Casimir bounds for Cu₇Gd₂ as a 9-site fragment of the honeycomb lattice

Sites 1, 3, 4, 5, 6, 8, 9 are Cu²⁺ (s = 1/2); sites 2, 7 are Gd³⁺ (s = 7/2). H = Σ J Sᵢ·Sⱼ over 9 bonds (model values, cm⁻¹):
J = 40 on 1–4, 3–4, 3–5, 4–6, 6–8
J = −6 on 1–2, 5–7, 7–8, 7–9
Bound E₀, the lowest of its 8192 energies, by splitting H into solvable pieces.

Bounds are rounded outwards (lower ones down, upper ones up). Gaps, the slack and its shares come from the printed numbers.

If H is a sum of pieces, E₀ is at least the sum of their lowest eigenvalues. S(A) sums the spins on the sites A, so S(A)² = Σ s(s+1) + 2Σ Sᵢ·Sⱼ. Two such spins of sizes a and b, coupled to c (written a ⊗ b → c), have S(A)·S(B) = [c(c+1) − a(a+1) − b(b+1)]/2. Images are under (3 6)(5 8).

Minimizing each bond, E₀ ≥ −4×6×(1/2)×(7/2) − 5×40×(1/2)×(1/2 + 1) = −192. That would need S₄·S(1,3,6) = −3×0.75 = −2.25, below its minimum −1.25.

A star is a site with some of its neighbours. A linear program shares the couplings among stars:
  40 S₃·S(4,5) ≥ −40×(1/2)×(1 + 1) = −40; likewise S₆·S(4,8)
  −6 S₁·S₂ ≥ −6×(1/2)×(7/2) = −10.5
  40 S₁·S₄ ≥ −40×(1/2)×(1/2 + 1) = −30
  −6 S₅·S₇ ≥ −6×(1/2)×(7/2) = −10.5; likewise S₇·S₈
  −6 S₇·S₉ ≥ −6×(7/2)×(1/2) = −10.5
So E₀ ≥ −2×40 − 10.5 − 30 − 2×10.5 − 10.5 = −152.

Any state's mean energy bounds E₀ from above. A collinear state with 4, 5, 7, 8, 9 down satisfies every bond and gives −4×10.5 − 5×10 = −92. In a coupled state Sᵢ acts as gᵢS(A) (projection theorem), with g = 1 at first. Joining A to B adds the energy K times the product S(A)·S(B), where K = Σ J gᵢgⱼ over the bonds between them:
  Align S(1,2) to 4: g = 1/8 for s = 1/2 and 7/8 for s = 7/2, inner bonds −6×1.75 = −10.5.
  Align S(4,8) to 1: g = 1/2.
  Align S(7,9) to 4: g = 1/8 for s = 1/2 and 7/8 for s = 7/2, inner bonds −6×1.75 = −10.5.
  S(4,8) with S₆, 1 ⊗ 1/2 → 1/2: product (0.75 − 2 − 0.75)/2 = −1, K = 2×40×(1/2) = 40, energy −40; g scales by (2 − 1)/0.75 = 4/3 and −1/3.
  S(4,6,8) with S₅, 1/2 ⊗ 1/2 → 1: product (2 − 0.75 − 0.75)/2 = 0.25, K = 0, energy 0; g scales by 1/2 and 1/2.
  S₃ with S(4,5,6,8), 1/2 ⊗ 1 → 1/2: product (0.75 − 0.75 − 2)/2 = −1, K = 40×(1/3) + 40×(1/2) = 100/3, energy −100/3; g scales by (0.75 − 1)/0.75 = −1/3 and 4/3.
  S(3,4,5,6,8) with S(7,9), 1/2 ⊗ 4 → 9/2: product (24.75 − 0.75 − 20)/2 = 2, K = −6×(2/3)×(7/8) − 6×(4/9)×(7/8) = −35/6, energy −35/3; g scales by (0.75 + 2)/24.75 = 1/9 and 8/9.
  S(1,2) with S(3…9), 4 ⊗ 9/2 → 1/2: product (0.75 − 20 − 24.75)/2 = −22, K = 40×(4/81)×(1/8) = 20/81, energy −440/81.
So E₀ ≤ −2×10.5 − 40 − 100/3 − 35/3 − 440/81 = −9026/81, with S = 1/2.

method | certified E₀ | relative gap to −125.43
9 bonds | ≥ −192.00 | 53%
+ 13 stars | ≥ −152.00 | 21%
+ mixtures of S(A)², S(B)², S(A)·S(B) (0.4 s) | ≥ −152.00 | 21%
SDP, ⟨O†O⟩ ≥ 0 for O linear in the spins (24 moments, <0.1 s) | ≥ −232.49 | 85%
SDP, O quadratic (269 moments, 0.2 s) | ≥ −125.91 | 0.38%
collinear | ≤ −92.00 | 27%
coupled | ≤ −111.43 | 11%
diagonalization (blocks ≤ 128, <0.1 s) | −125.44 to −125.43 | 0

Uncertified ⟨Sᵢ·Sⱼ⟩, averaged over images, in the ground state (coupled state in brackets): 1.44 (1.75) on 1–2, −0.48 (−0.14) on 1–4, −0.33 (−0.42) on 3–4, −0.57 (−0.50) on 3–5, 1.27 (0.97) on 5–7, 1.75 (1.75) on 7–9. The last split's slack, −125.43 + 152 = 26.57, divides among its pieces by how far their means in that state (from unrounded correlations) exceed their minima:
piece | mean | minimum | share with images
40 S₁·S₄ | −19.2 | −30 | 41%
40 S₃·S(4,5) | −35.95 | −40 | 30%
−6 S₅·S₇ | −7.6 | −10.5 | 22%
−6 S₁·S₂ | −8.6 | −10.5 | 7%
−6 S₇·S₉ | −10.48 | −10.5 | <0.5%

Diagonalization finds S = 1/2 for the ground state. It puts other total spins, led by 3/2, above −125.21, so at least 0.22 cm⁻¹ higher.